Boundary terms in a cluster bound for the spinless t–V model on the kagome strip at n = 1/2

Spinless fermions move on an infinite one-dimensional lattice with sites A, B, C, D and E in each cell. Each cell's bonds, with the far end's cell offset in brackets, are of three types:
  α (spokes): A–B, A–C, A–D, A–E
  β (edges): B–D, C–E
  γ (edges): D–B(1), E–C(1)
Coordination numbers are 4 for A, and 3 for B, C, D and E.

  H = Σ_bonds [−t T_ij + V q_i q_j],

with T_ij = c†_i c_j + h.c. and q_i = n_i − ½. Here t = 1 and V = 2. There are n = 1/2 fermions per site, or 5/2 per cell, and e is the ground-state energy per site.

Take the cluster A0 B0 C0 D0 E0 A1 B1 C1 D1, with sites numbered 1 to 9 in that order. Sites are named by position, so B1 is site B of cell 1. Which equalities between the means of equivalent operators raise its lower bound on e most, starting from equal weights?

Bounds are rounded outwards (lower ones down, upper ones up). Gaps and percentages come from the printed numbers.

Averaging a ground state over the lattice's symmetries keeps its energy and gives equivalent terms equal means. The equivalent sites are B ~ C ~ D ~ E. So if a cluster operator h has the same total coefficient, for each type of term, as one cell of H − μ Σ q_i, then 5e = ⟨h⟩, which is at least the lowest level λ of h over all sectors of particle number. Each bound has its own best μ, and a cluster's means refer to a mixture of the lowest states of h with the right density. The cluster has the bonds α 12 13 14 15 67 68 69, β 24 35 79, γ 47 58. Equal weights give
  h = −(4/7)(T_12 + T_13 + T_14 + T_15 + T_67 + T_68 + T_69) − (2/3)(T_24 + T_35 + T_79) − (T_47 + T_58) + (8/7)(q_1 q_2 + q_1 q_3 + q_1 q_4 + q_1 q_5 + q_6 q_7 + q_6 q_8 + q_6 q_9) + (4/3)(q_2 q_4 + q_3 q_5 + q_7 q_9) + 2(q_4 q_7 + q_5 q_8) − μ[0.5(q_1 + q_6) + (4/7)(q_2 + q_3 + q_4 + q_5 + q_7 + q_8 + q_9)],
and e ≥ −1.1388 at μ ≈ 0.19. The largest sector has 126 states. Some of the means that should agree are (uncertified)
  T_12 0.489, T_13 0.688, T_14 0.239, T_15 0.263, T_67 0.310, T_68 0.343, T_69 0.709;
  q_1 q_2 −0.083, q_1 q_3 −0.144, q_1 q_4 −0.024, q_1 q_5 −0.012, q_6 q_7 −0.026, q_6 q_8 −0.087, q_6 q_9 −0.138;
  T_24 0.502, T_35 0.392, T_79 0.428;
  q_2 q_4 −0.095, q_3 q_5 −0.065, q_7 q_9 −0.065;
  T_47 0.694, T_58 0.797;
  q_4 q_7 −0.157, q_5 q_8 −0.191;
  q_1 −0.103, q_6 −0.161;
  q_2 0.0001, q_3 0.137, q_4 0.031, q_5 −0.113, q_7 −0.016, q_8 0.163, q_9 0.029.

Upper bounds come from trial states. Uncorrelated sites, filled at random, have energy 0. A Hartree–Fock state in a quadrupled cell (densities that differ by up to 0.18 on equivalent sites) gives e ≤ −0.9662. Matrix-product states of bond dimension 16, 40 and 100 give e ≤ −0.9953, −0.9998 and −1.0006. A gap is the distance from a lower bound to −1.0006, relative to the energy 1.0006 gained over the uncorrelated sites.

If operators F and G are equivalent in the lattice, a multiple of F − G may be added to h, and the best one forces ⟨F⟩ = ⟨G⟩. For the five types of operator whose means disagree most, among simple ones on up to three orbitals, imposing just the most violated relation gives
  T_69 − T_14, with mean 0.470: e ≥ −1.1233;
  q_8 − q_5, with mean 0.276: e ≥ −1.1308;
  T_56 − T_18, with mean 0.213: e ≥ −1.1325;
  T_45 − T_23, with mean 0.203: e ≥ −1.1350;
  q_8 T_69 − q_5 T_12, with mean 0.198: e ≥ −1.1310.
Each step below makes such trials and keeps the best, reoptimizing all coefficients. An arrow is a translation, and ~ another symmetry.
step | F | G | their sites | ⟨F⟩, ⟨G⟩ before | both after | lower bound | its rise as a share of the starting gap
1 | T_69 | T_14 | A1 D1 → A0 D0 | 0.709, 0.239 | 0.411 | −1.1233 | 11%
2 | q_3 T_12 | q_5 T_14 | C0 A0 B0 ~ E0 A0 D0 | 0.166, −0.048 | 0.023 | −1.1124 | 7.9%
3 | T_26 | T_36 | B0 A1 ~ C0 A1 | 0.103, −0.309 | −0.166 | −1.1064 | 4.3%
4 | T_56 | T_18 | E0 A1 ~ A0 C1 | 0.141, −0.121 | 0.025 | −1.0986 | 5.6%
5 | q_9 T_67 | q_5 T_13 | D1 A1 B1 ~ E0 A0 C0 | −0.002, −0.145 | −0.068 | −1.0954 | 2.3%
6 | T_13 | T_15 | A0 C0 ~ A0 E0 | 0.575, 0.303 | 0.378 | −1.0904 | 3.6%
7 | T_49 | T_38 | D0 D1 ~ C0 C1 | −0.068, −0.281 | −0.165 | −1.0855 | 3.5%
8 | q_1 q_5 | q_6 q_8 | A0 E0 ~ A1 C1 | −0.033, −0.131 | −0.069 | −1.0753 | 7.4%
9 | T_58 | T_47 | E0 C1 ~ D0 B1 | 0.762, 0.639 | 0.704 | −1.0727 | 1.9%
10 | T_79 | T_24 | B1 D1 → B0 D0 | 0.436, 0.331 | 0.391 | −1.0713 | 1.0%
11 | T_12 | T_14 | A0 B0 ~ A0 D0 | 0.520, 0.394 | 0.422 | −1.0704 | 0.7%
12 | q_3 T_69 | q_9 T_13 | C0 A1 D1 ~ D1 A0 C0 | 0.140, −0.006 | 0.028 | −1.0685 | 1.4%

At step 8 the largest mismatch, 0.256 between T_12 and T_13, would have gained 0.0024, against 0.0102 for the one kept. Steps 2, 3, 4, 5, 7 and 12 bring in operators that h did not contain. Rounded to three decimals, the final certificate, at μ = 0.506, adds to h
  0.419(T_69 − T_14) + 0.204(q_3 T_12 − q_5 T_14) + 0.111(T_26 − T_36) + 0.17(T_56 − T_18) + 0.469(q_9 T_67 − q_5 T_13) + 0.159(T_13 − T_15) + 0.269(T_49 − T_38) + 1.222(q_1 q_5 − q_6 q_8) + 0.269(T_58 − T_47) + 0.126(T_79 − T_24) + 0.11(T_12 − T_14) + 0.115(q_3 T_69 − q_9 T_13).
With 0, 1, 2, … fermions the lowest levels are about 5.26, 0.50, −3.08, −5.18, −5.343, −5.343, −5.19, −4.15, −1.42, 2.73. The proved minimum gives e ≥ −5.3430/5 = −1.0686. A separate certificate, not shown, has less rounded coefficients, and its own minimum over all particle numbers gives −1.0685.

Optimizing the weights of H's terms imposes 25 relations and gives −1.0734. Whole families add to that:
family | more relations | lower bound | share of that gap closed
+ T_ij | 14 | −1.0616 | 16%
+ q_k q_i q_j | 54 | −1.0660 | 10%
+ q_i q_j | 14 | −1.0693 | 5.6%
+ the families on up to two orbitals together | 28 | −1.0599 | 19%
The single families' largest mismatches at the optimized weights are T_49 −0.144 against T_38 −0.365; q_6 q_7 q_8 −0.002 against q_1 q_2 q_3 −0.025; q_3 q_4 0.010 against q_8 q_9 −0.027.
The last row took 0.8 s from a warm start, and the twelve chosen relations reach 89% of its gain over their starting point.

The gap 0.0593 of the best bound splits among the terms of H by the difference of their uncertified means:
term | coefficient per site | mean in the bound | in the best trial state | part of the gap
T_ij on α bonds | −0.8 | 0.4392 | 0.4291 | 0.008
q_i q_j on α bonds | 1.6 | −0.0739 | −0.0709 | 0.005
T_ij on β bonds | −0.4 | 0.3785 | 0.3752 | 0.001
q_i q_j on β bonds | 0.8 | −0.0556 | −0.0559 | −0.0002
T_ij on γ bonds | −0.4 | 0.6852 | 0.6118 | 0.029
q_i q_j on γ bonds | 0.8 | −0.1504 | −0.1306 | 0.016

Result: −1.0599 ≤ e ≤ −1.0006, a gap of 5.9%. The lower bound comes from adding the families on up to two orbitals together, by a separate certificate that is not shown. The best mean-field energy found, −0.9662, is too high by 0.0344 to 0.0937.